Certifying the spin gap of a C₁₂H₁₂ hydrocarbon with one square in the Hubbard model

The molecule is C₁₂H₁₂, with the SMILES C=CC(C=C)=CC(=C)C1=CC=C1. Its 12 carbons, numbered in that order, have one π orbital each, and the 12 bonds are 1–2–3–4–5, 6–7–8, 9–10–11–12, 3–6, 7–9 and 9–12. The Hamiltonian is H = −t Σ hᵢⱼ + U Σ nᵢ↑nᵢ↓, where hᵢⱼ = Σσ (c†ᵢσ cⱼσ + h.c.) hops along a bond. Here t = 1 and U = 2, so energies are in units of t.

For 12 π electrons in this finite lattice model, E(S) is the lowest energy with total spin S. Which spin lies lowest, and by how much?

Bounds are rounded outwards (lower ones down, upper ones up). Gaps and percentages come from the rounded numbers.

The Hückel levels are ±2.284, ±1.950, ±1.346, ±1, ±0.408 and 0 (twice), so 12 free electrons leave an open shell, with two in the two orbitals at 0. That level is spanned by |8⟩ − |9⟩ + |11⟩ and |10⟩ − |12⟩, which share no atom. Atoms 1, 3, 5, 7, 10 and 12 form one sublattice, against six in the other, so Lieb's theorem gives S = 0, but not the size of the gap. The table has the first four of the seven possible spins.

S | multiplets | free electrons | E(S) ≤ (Lanczos vector)
0 | 226,512 | −13.98 | −9.431
1 | 382,239 | −13.98 | −9.321
2 | 196,625 | −13.16 | −8.806
3 | 44,044 | −11.16 | −7.537

The trial states suggest Δ = E(1) − E(0) ≈ 0.110, but a positive lower bound on Δ needs a lower bound on E(1) above −9.431. We minimize ⟨H⟩ over moments for which ⟨A†B⟩ is a positive semidefinite matrix, and verify the dual solution in interval arithmetic. The sector enters as ⟨A†Z⟩ = 0 for Z = Σnᵢ − 12 and the total Sᶻ − S and S⁺, which annihilate a multiplet's top state. Moments are averaged over particle–hole conjugation and the four permutations of the atoms that preserve H. Rung 0 draws A and B from 1, cᵢσ, nᵢ, nᵢ↑nᵢ↓, cᵢ↑cᵢ↓ and the spins Sᵢ, and each later rung adds a family, all together with adjoints, spin-rotated images and i ↔ j.

rung | added | moments | seconds | E(0) ≥ | E(1) ≥ | Δ ≥ | Δ ≤
0 | – | 190 and 335 | 0.3 | −13.979 | −13.979 | −4.548 | 4.658
1 | nᵢ↓cᵢ↑ on the 12 atoms | 246 and 452 | 0.4 | −10.103 | −9.903 | −0.472 | 0.782
2 | Sᶻᵢcⱼ↑ + S⁻ᵢcⱼ↓ on the 12 bonds | 426 and 843 | 1.2 | −9.670 | −9.563 | −0.132 | 0.349
3 | Sᶻᵢcₖ↑ + S⁻ᵢcₖ↓ on the 13 pairs i, k two bonds apart | 759 and 1553 | 5.1 | −9.552 | −9.463 | −0.032 | 0.231
4 | c†ⱼ↓cᵢ↑cᵢ↓ on the 12 bonds | 1130 and 2336 | 13 | −9.546 | −9.453 | −0.022 | 0.225
5 | nᵢcⱼ↑ on the 12 bonds | 1569 and 3274 | 30 | −9.514 | −9.409 | 0.022 | 0.193
6 | c†ᵢσ cⱼσ′ and cᵢσ cⱼσ′ on the 12 bonds | 1747 and 3670 | 40 | −9.510 | −9.405 | 0.026 | 0.189

Rung 5 is the first to prove Δ > 0, and the last bracket is 148% as wide as the expected gap. For the other spins, rung 1 without the condition on S⁺ gives E(S) ≥ −9.211 for all S ≥ 2. So the ground state is a singlet, and these bounds put every other spin at least 0.026 higher. The differences of each rung's two lower bounds, 0.200, 0.107, 0.089, 0.093, 0.105 and 0.105 from rung 1 on, are only estimates. At rung 3, a rotation-invariant mixture with only ⟨S²⟩ ≥ 2 has 759 moments and gives E(1) ≥ −9.548, a loss of 0.085. Keeping Sᶻ = 1 but dropping the condition on S⁺ gives −9.463, with no loss at these digits.

Some uncertified moments at rung 6, beside the symmetry-averaged trial states', are:

moment | S = 0, optimum | S = 0, trial | S = 1, optimum | S = 1, trial
⟨Sᶻ₁⟩ | 0.000 | 0.000 | 0.012 | −0.017
⟨Sᶻ₂⟩ | 0.000 | 0.000 | 0.003 | 0.008
⟨Sᶻ₃⟩ | 0.000 | 0.000 | 0.001 | −0.021
⟨Sᶻ₆⟩ | 0.000 | 0.000 | 0.035 | 0.028
⟨Sᶻ₇⟩ | 0.000 | 0.000 | −0.031 | −0.043
⟨Sᶻ₈⟩ | 0.000 | 0.000 | 0.218 | 0.219
⟨Sᶻ₉⟩ | 0.000 | 0.000 | 0.138 | 0.171
⟨Sᶻ₁₀⟩ | 0.000 | 0.000 | 0.242 | 0.257
⟨h₁₂⟩ | 1.610 | 1.630 | 1.590 | 1.629
⟨h₂₃⟩ | 0.831 | 0.809 | 0.850 | 0.811
⟨h₃₆⟩ | 1.336 | 1.367 | 1.294 | 1.364
⟨h₆₇⟩ | 0.896 | 0.853 | 0.915 | 0.858
⟨h₇₈⟩ | 1.291 | 1.347 | 1.225 | 1.277
⟨h₇₉⟩ | 0.928 | 0.897 | 0.975 | 0.968
⟨h₉,₁₀⟩ | 0.856 | 0.845 | 0.833 | 0.824
⟨h₁₀,₁₁⟩ | 0.989 | 0.991 | 1.021 | 1.035
electrons per orbital at −1.000 | 1.903 | 1.903 | 1.901 | 1.903
electrons per orbital at −0.408 | 1.794 | 1.819 | 1.741 | 1.818
electrons per orbital at 0.000 | 1.000 | 1.000 | 1.000 | 1.000
electrons per orbital at 0.408 | 0.206 | 0.181 | 0.259 | 0.182

For other values of U the first rungs give these lower bounds on Δ.

U | E(0) ≤ | E(1) ≤ | difference | rung 1 | rung 2 | rung 3 | rung 4
1 | −11.454 | −11.418 | 0.036 | −0.186 | −0.057 | −0.011 | −0.007
4 | −6.626 | −6.398 | 0.228 | −0.820 | −0.242 | −0.056 | −0.046
8 | −3.905 | −3.718 | 0.187 | −0.840 | −0.271 | −0.031 | −0.025
16 | −2.067 | −1.966 | 0.101 | −0.558 | −0.185 | 0.002 | 0.004